Ten impenetrable particles of unequal masses

Point particles of masses 1, 6, 2, 1, 4, 2, 2, 4, 3 and 2 keep that order in a hard box of length 1. H = −Σ(1/mᵢ)∂ᵢ², and ψ vanishes at every contact, so this is a billiard in a 10-simplex. Bound its ground energy E, in units of π².

Bounds are rounded outwards (lower ones down, upper ones up). Percentages come from the printed bounds.

Equal masses m are free fermions with E = 385/m, and adding mass lowers E, so 385/6 ≤ E ≤ 385.

Let s₀, …, s₁₀ be the gaps. Their product φ is positive, and its local energy Hφ/φ, whose minimum is a lower bound (Barta), is 2/(s₀s₁) + 1/(3s₁s₂) + 1/(s₂s₃) + 2/(s₃s₄) + 1/(2s₄s₅) + 1/(s₅s₆) + 1/(s₆s₇) + 1/(2s₇s₈) + 2/(3s₈s₉) + 1/(s₉s₁₀). Apply AM–GM with the weights (8, 2, 5, 6, 2, 5, 4, 3, 3, 6)/44. The resulting monomial is least at s = (8, 10, 7, 11, 8, 7, 9, 7, 6, 9, 6)/88, so π²E ≥ 8×44³/(6¹⁸·7²¹·8³⁰·9²¹·10²⁰·11¹¹·12¹¹)^(1/44), or E ≥ 115.2.

Dropping the kinetic energy of every (k + 1)-th particle turns it into a wall that may stand anywhere. A block between walls costs e/length², and by Hölder the blocks together cost at least (Σ∛e)³. Unequal blocks are triangles and tetrahedra, certified by finite elements. Their e and all cube roots are rounded down.

k | frozen particles | blocks' masses and e | cost
1 | 1, 3, 5, 7, 9 | (6) 1/6; (1) 1; (2) 1/2; (4) 1/4; (2) 1/2 | (0.550 + 1 + 0.793 + 0.629 + 0.793)³ ≥ 53.36
1 | 2, 4, 6, 8, 10 | (1) 1; (2) 1/2; (4) 1/4; (2) 1/2; (3) 1/3 | (1 + 0.793 + 0.629 + 0.793 + 0.693)³ ≥ 59.68
2 | 1, 4, 7, 10 | (6, 2) 1.555; (4, 2) 1.821; (4, 3) 1.450 | (1.158 + 1.221 + 1.131)³ ≥ 43.24
2 | 2, 5, 8 | (1) 1; (2, 1) 3.643; (2, 2) 5/2; (3, 2) 2.062 | (1 + 1.538 + 1.357 + 1.272)³ ≥ 137.9
2 | 3, 6, 9 | (1, 6) 2.475; (1, 4) 2.812; (2, 4) 1.821; (2) 1/2 | (1.352 + 1.411 + 1.221 + 0.793)³ ≥ 109.0
3 | 1, 5, 9 | (6, 2, 1) 6.832; (2, 2, 4) 5.629; (2) 1/2 | (1.897 + 1.778 + 0.793)³ ≥ 89.19
3 | 2, 6, 10 | (1) 1; (2, 1, 4) 7.369; (2, 4, 3) 5.043 | (1 + 1.945 + 1.714)³ ≥ 101.1
3 | 3, 7 | (1, 6) 2.475; (1, 4, 2) 7.895; (4, 3, 2) 4.953 | (1.352 + 1.991 + 1.704)³ ≥ 128.5
3 | 4, 8 | (1, 6, 2) 7.398; (4, 2, 2) 5.629; (3, 2) 2.062 | (1.948 + 1.778 + 1.272)³ ≥ 124.8

Each particle moves in k of its k + 1 rows, so E ≥ 53.36 + 59.68 ≥ 113.0, E ≥ (43.24 + 137.9 + 109.0)/2 ≥ 145.0 and E ≥ (89.19 + 101.1 + 128.5 + 124.8)/3 ≥ 147.8. From above, try Πsᵃ, with a power a for each gap.

gap | adjacent Σ1/m | a | Σ(1/m)/(2a − 1) | mean s
s₀ | 1 | 3/2 | 1/2 | 4/42 = 0.095
s₁ | 1 + 1/6 = 7/6 | 3/2 | 7/12 | 4/42 = 0.095
s₂ | 1/6 + 1/2 = 2/3 | 5/4 | 4/9 | 3.5/42 = 0.083
s₃ | 1/2 + 1 = 3/2 | 7/4 | 3/5 | 4.5/42 = 0.107
s₄ | 1 + 1/4 = 5/4 | 3/2 | 5/8 | 4/42 = 0.095
s₅ | 1/4 + 1/2 = 3/4 | 5/4 | 1/2 | 3.5/42 = 0.083
s₆ | 1/2 + 1/2 = 1 | 3/2 | 1/2 | 4/42 = 0.095
s₇ | 1/2 + 1/4 = 3/4 | 5/4 | 1/2 | 3.5/42 = 0.083
s₈ | 1/4 + 1/3 = 7/12 | 5/4 | 7/18 | 3.5/42 = 0.083
s₉ | 1/3 + 1/2 = 5/6 | 3/2 | 5/12 | 4/42 = 0.095
s₁₀ | 1/2 | 5/4 | 1/3 | 3.5/42 = 0.083

With Σ(2a + 1) = 42 and the fourth column's sum, Dirichlet's integral gives π²E ≤ 41×40×(647/120)/4. A polynomial factor improves on it:

degree | terms | E ≤ | excess over 147.8 | time
0 | 1 | 224.0 | 52% | 9 ms
1 | 11 | 221.6 | 50% | 9 ms
2 | 66 | 203.4 | 38% | 10 ms
3 | 286 | 198.9 | 35% | 0.1 s

So 147.8 ≤ E ≤ 198.9, where the lower bound is that of k = 3. The last trial state has the mean gaps (0.093, 0.098, 0.084, 0.110, 0.102, 0.087, 0.096, 0.086, 0.080, 0.089, 0.075).